A sum of squares for the Ising model in a tilted field on the complete graph of five sites

Each site has a spin ½ with Pauli matrices X, Y, Z, and a string is a product of these. Enclose the lowest eigenvalue E₀ of
  (a) H = Z₁Z₂ + Z₁Z₃ + Z₁Z₄ + Z₁Z₅ + Z₂Z₃ + Z₂Z₄ + Z₂Z₅ + Z₃Z₄ + Z₃Z₅ + Z₄Z₅ − 5X₁ − 5X₂ − 5X₃ − 5X₄ − 5X₅ − Z₁ − Z₂ − Z₃ − Z₄ − Z₅
  (b) H = −2Z₁Z₂ − 2Z₁Z₃ − 2Z₁Z₄ − 2Z₁Z₅ − 3Z₂Z₃ − 3Z₂Z₄ − 3Z₂Z₅ − 3Z₃Z₄ − 3Z₃Z₅ − 3Z₄Z₅ − 4X₁ − 2X₂ − 2X₃ − 2X₄ − 2X₅ − Z₁ − Z₂ − Z₃ − Z₄ − Z₅

Bounds are rounded outwards (lower ones down, upper ones up). Unless stated otherwise, percentages come from the rounded numbers as printed.

(a) Giving each term its own lowest eigenvalue, E₀ ≥ −40. The aim is to write the energy as a constant plus squares A†A, whose means cannot be negative. H is unchanged by the site permutations (1 2 3 4 5) and (1 2). Average the ground state over the group that these generate, and write ≃ between operators that then have equal means. Then H ≃ 10Z₁Z₂ − 25X₁ − 5Z₁. In A†A, two strings with real coefficients leave a cross term only if they commute, and a relative factor i reverses that. Take
  A₁ = 8 + Z₁Z₃ + 2Z₂Z₃ + Z₃Z₄ + Z₃Z₅ − 8X₃ − 2Z₃
    A₁² = 139 + 16Z₁Z₃ + 32Z₂Z₃ + 16Z₃Z₄ + 16Z₃Z₅ − 128X₃ − 32Z₃ + 4Z₁Z₂ + 2Z₁Z₄ + 2Z₁Z₅ − 4Z₁ + 4Z₂Z₄ + 4Z₂Z₅ − 8Z₂ + 2Z₄Z₅ − 4Z₄ − 4Z₅ ≃ 139 + 98Z₁Z₂ − 128X₁ − 52Z₁
Let W = A₁², and compare it with the energy term by term:
operator | coefficient in W | in 10H
Z₁Z₂ | 98 | 100
X₁ | −128 | −250
Z₁ | −52 | −50
1 | 139 | 0
So 10H ≃ W − 139 + 2Z₁Z₂ − 122X₁ + 2Z₁. As ⟨W⟩ ≥ 0 and no string's mean exceeds 1 in size, E₀ ≥ (−139 − 2 − 122 − 2)/10 = −53/2 = −26.5.

For an upper bound, take these blocks side by side (unnormalized, with Z = 1 on ↑):
  5|↑↑↑⟩ + 5|↑↑↓⟩ + 5|↑↓↑⟩ + 4|↑↓↓⟩ + 5|↓↑↑⟩ + 4|↓↑↓⟩ + 4|↓↓↑⟩ + 3|↓↓↓⟩ on sites 1, 2 and 5, with ⟨X₁⟩ = ⟨X₂⟩ = ⟨X₅⟩ = 154/157, ⟨Z₁⟩ = ⟨Z₂⟩ = ⟨Z₅⟩ = 25/157, ⟨Z₁Z₂⟩ = ⟨Z₁Z₅⟩ = ⟨Z₂Z₅⟩ = −7/157
  5|↑↑⟩ + 5|↑↓⟩ + 5|↓↑⟩ + 4|↓↓⟩ on sites 3 and 4, with ⟨X₃⟩ = ⟨X₄⟩ = 90/91, ⟨Z₃⟩ = ⟨Z₄⟩ = 9/91, ⟨Z₃Z₄⟩ = −9/91
A term's mean is the product of its parts' means in the blocks. This gives ⟨H⟩ = −7/157 + (25/157)·(9/91) + (25/157)·(9/91) − 7/157 + (25/157)·(9/91) + (25/157)·(9/91) − 7/157 − 9/91 + (9/91)·(25/157) + (9/91)·(25/157) − 5·(154/157) − 5·(154/157) − 5·(90/91) − 5·(90/91) − 5·(154/157) − 25/157 − 25/157 − 9/91 − 9/91 − 25/157 ≤ −25.4171.

Hence −26.5 ≤ E₀ ≤ −25.4171, a gap of 4.3% of the trial energy's depth below the spectrum's mean (at 0). Numerically (uncertified) E₀ ≈ −25.6521, so the lower bound has 78% of the slack.

(b) Term by term, E₀ ≥ −43. H is unchanged by the site permutations (2 3 4 5) and (2 3). Average the ground state over the group that these generate, and write ≃ between operators that then have equal means. Then H ≃ −8Z₁Z₂ − 18Z₂Z₃ − 4X₁ − 8X₂ − Z₁ − 4Z₂. Take
  A₁ = 8 − 5Z₄Z₅ − 2X₄ − 3Z₄ − iY₁Z₄
    A₁†A₁ = 103 − 80Z₄Z₅ − 32X₄ − 48Z₄ + 30Z₅ + 4Y₁Y₄ ≃ 103 − 80Z₂Z₃ − 32X₂ − 18Z₂ + 4Y₁Y₂
  A₂ = 5Z₁ − 4Z₅ − 2iY₁ + iY₅
    A₂†A₂ = 46 − 40Z₁Z₅ − 20X₁ − 8X₅ − 4Y₁Y₅ ≃ 46 − 40Z₁Z₂ − 20X₁ − 8X₂ − 4Y₁Y₂
Let W = A₁†A₁ + A₂†A₂:
operator | in W | in 5H
Z₁Z₂ | −40 | −40
Z₂Z₃ | −80 | −90
X₁ | −20 | −20
X₂ | −32 − 8 = −40 | −40
Z₁ | 0 | −5
Z₂ | −18 | −20
Y₁Y₂ | 4 − 4 = 0 | 0
1 | 103 + 46 = 149 | 0
So 5H ≃ W − 149 − 10Z₂Z₃ − 5Z₁ − 2Z₂. Thus E₀ ≥ (−149 − 10 − 5 − 2)/5 = −166/5 = −33.2.

For an upper bound, take these blocks side by side:
  5|↑⟩ + |↓⟩ on site 1, with ⟨X₁⟩ = 5/13, ⟨Z₁⟩ = 12/13
  7|↑↑⟩ + |↑↓⟩ + |↓↑⟩ on sites 2 and 5, with ⟨X₂⟩ = ⟨X₅⟩ = 14/51, ⟨Z₂⟩ = ⟨Z₅⟩ = 49/51, ⟨Z₂Z₅⟩ = 47/51
  7|↑↑⟩ + |↑↓⟩ + |↓↑⟩ on sites 3 and 4, with ⟨X₃⟩ = ⟨X₄⟩ = 14/51, ⟨Z₃⟩ = ⟨Z₄⟩ = 49/51, ⟨Z₃Z₄⟩ = 47/51
This gives ⟨H⟩ = −2·(12/13)·(49/51) − 2·(12/13)·(49/51) − 2·(12/13)·(49/51) − 2·(12/13)·(49/51) − 3·(49/51)·(49/51) − 3·(49/51)·(49/51) − 3·(47/51) − 3·(47/51) − 3·(49/51)·(49/51) − 3·(49/51)·(49/51) − 4·(5/13) − 2·(14/51) − 2·(14/51) − 2·(14/51) − 2·(14/51) − 12/13 − 49/51 − 49/51 − 49/51 − 49/51 ≤ −32.2024.

Hence −33.2 ≤ E₀ ≤ −32.2024, a gap of 3.1% of the trial energy's depth below the spectrum's mean (at 0). Numerically E₀ ≈ −32.5277, so the lower bound has 67% of the slack. Of the unrounded lower bound's slack in the ground state, in shares rounded to add up, the squares in turn hold 62%, 15%, and the leftover terms 23%.